Low levels of a sum of two powers in two dimensions, bounded by tangent power laws

In the continuum in two dimensions, H = −∇² + V(r) (ħ = 1, mass ½), with V(r) = r − 15/r^(3/2). A level (n,ℓ) has n radial nodes and angular momentum ℓ. Bound (0,0), (0,1), (0,2), (0,3), (2,0), (1,2), (2,1), (1,3) and (3,0), with errors relative to each level's kinetic energy.

Bounds are rounded outwards (lower ones down, upper ones up). Errors and gaps come from the printed numbers; errors marked "under" are worst cases, rounded up.

Here V′ = 22.5/r^(5/2) + 1 is positive, and V″ = −56.25/r^(7/2). If V is a convex function of h(r), each tangent c + a h lies below V and bounds every level from below, by min–max. Concavity gives upper bounds. Any contact radius t is valid. The tables round the best t, and give the tangent's a and c, the level in the potential a h, and the bound that results. Errors are measured from the middle of the node count's intervals, in the last table.

For h = r², rV″ − V′ = −78.75/r^(5/2) − 1 is negative, so V is concave in h. Then a = 11.25/t^(7/2) + 0.5/t and c = 0.5t − 26.25/t^(3/2). The oscillator gives E ≤ c + M√a, with M = 4n + 2ℓ + 2. This is best where t³V′ = 22.5√t + t³ equals 0.5M².
level | M | t | a | c | level of a h | upper | error
(0,0) | 2 | 0.0079 | 2.56719×10⁸ | −37384.2 | 32044.9 | −5339 | 33%
(0,1) | 4 | 0.126 | 15847.6 | −586.8 | 503.5 | −83 | 30%
(0,2) | 6 | 0.62 | 60.76 | −53.46 | 46.77 | −6.6 | 26%
(0,3) | 8 | 1.57 | 2.63856 | −12.56 | 12.99 | 0.5 | 23%
(2,0) | 10 | 2.5 | 0.6554 | −5.4 | 8.1 | 3 | 34%
(1,2) | 10 | 2.5 | 0.6554 | −5.39 | 8.10 | 2.8 | 38%
(2,1) | 12 | 3.2 | 0.3482 | −2.99 | 7.08 | 4.1 | 39%
(1,3) | 12 | 3.2 | 0.3482 | −2.986 | 7.081 | 4.10 | 38%
(3,0) | 14 | 3.8 | 0.2368 | −1.6 | 6.8 | 6 | 36%

For h = −1/r^(3/2), rV″ + 5V′/2 = 2.5 is positive, so V is convex in h. Then a = 15 + 2t^(5/2)/3 and c = 5t/3. By scaling, E ≥ c + ε a⁴, where ε is a node-count bound for −∇² − 1/r^(3/2).
level | ε | t | a | c | level of a h | lower | error
(0,0) | −88.35 | 0.000089 | 15.000000 | 0.0001 | −4472718.8 | −4472719 | under 0.0009%
(0,1) | −0.017801 | 0.026 | 15.0000727 | 0.0433 | −901.1931 | −901.150 | 0.0016%
(0,2) | −0.00062845 | 0.24 | 15.01881 | 0.4000 | −31.9752 | −31.576 | 0.096%
(0,3) | −0.000074616 | 0.93 | 15.556 | 1.550 | −4.369 | −2.82 | 1.7%
(2,0) | −0.0097427 | 0.039 | 15.00020 | 0.0650 | −493.2505 | −493.186 | 0.0028%
(1,2) | −0.00014243 | 0.63 | 15.21 | 1.050 | −7.623 | −6.58 | 1.7%
(2,1) | −0.00034461 | 0.36 | 15.0518 | 0.600 | −17.688 | −17.09 | 0.58%
(1,3) | −0.00002495 | 1.59 | 17.125 | 2.650 | −2.146 | 0.50 | 11%
(3,0) | −0.0013079 | 0.147 | 15.0055 | 0.245 | −66.310 | −66.07 | 0.077%

For h = r, V″ = −56.25/r^(7/2) is negative, so V is concave in h. Then a = 22.5/t^(5/2) + 1 and c = −37.5/t^(3/2). By scaling, E ≤ c + ε a^(2/3), where ε is a node-count bound for −∇² + r.
level | ε | t | a | c | level of a h | upper | error
(0,0) | 1.7373 | 0.0048 | 1.409547×10⁷ | −112763.7 | 101374.3 | −11389 | 33%
(0,1) | 2.8721 | 0.097 | 7679.1 | −1241.3 | 1117.9 | −123 | 29%
(0,2) | 3.8176 | 0.53 | 111.03 | −97.19 | 88.19 | −9.0 | 23%
(0,3) | 4.6582 | 1.44 | 10.042 | −21.701 | 21.682 | −0.01 | 19%
(2,0) | 5.1698 | 2.1 | 4.521 | −12.3 | 14.1 | 2 | 33%
(1,2) | 5.263 | 2.2 | 4.134 | −11.49 | 13.56 | 2.1 | 35%
(2,1) | 5.8672 | 2.8 | 2.715 | −8.00 | 11.42 | 3.5 | 38%
(1,3) | 5.9858 | 2.9 | 2.5710 | −7.593 | 11.234 | 3.65 | 32%
(3,0) | 6.4741 | 3.4 | 2.056 | −6.0 | 10.5 | 5 | 36%

A validated node count gives the true levels. They are shown with the gap between the best bounds above, the uncertified kinetic energy and mean radius, and the local power 1 + rV″/V′ there:
level | E between | envelope gap | ⟨T⟩ | ⟨r⟩ | power
(0,0) | −4472800 and −4472600 | 33% | 1.34×10⁷ | 0.000343 | −1.50
(0,1) | −901.108 and −901.107 | 29% | 2700 | 0.0432 | −1.50
(0,2) | −31.4840 and −31.4839 | 23% | 96.1 | 0.330 | −1.49
(0,3) | −2.587 and −2.586 | 21% | 13.4 | 1.14 | −1.35
(2,0) | −493.145 and −493.144 | 33% | 1480 | 0.0791 | −1.50
(1,2) | −6.178 and −6.177 | 37% | 23.6 | 1.01 | −1.39
(2,1) | −16.778 and −16.777 | 38% | 53.7 | 0.665 | −1.46
(1,3) | 1.283 and 1.284 | 43% | 7.32 | 2.23 | −0.88
(3,0) | −65.917 and −65.916 | 36% | 199 | 0.294 | −1.49

Of the eight steps between these levels in order of energy, the envelopes prove (0,0) < (0,1) and (0,3) < (1,3).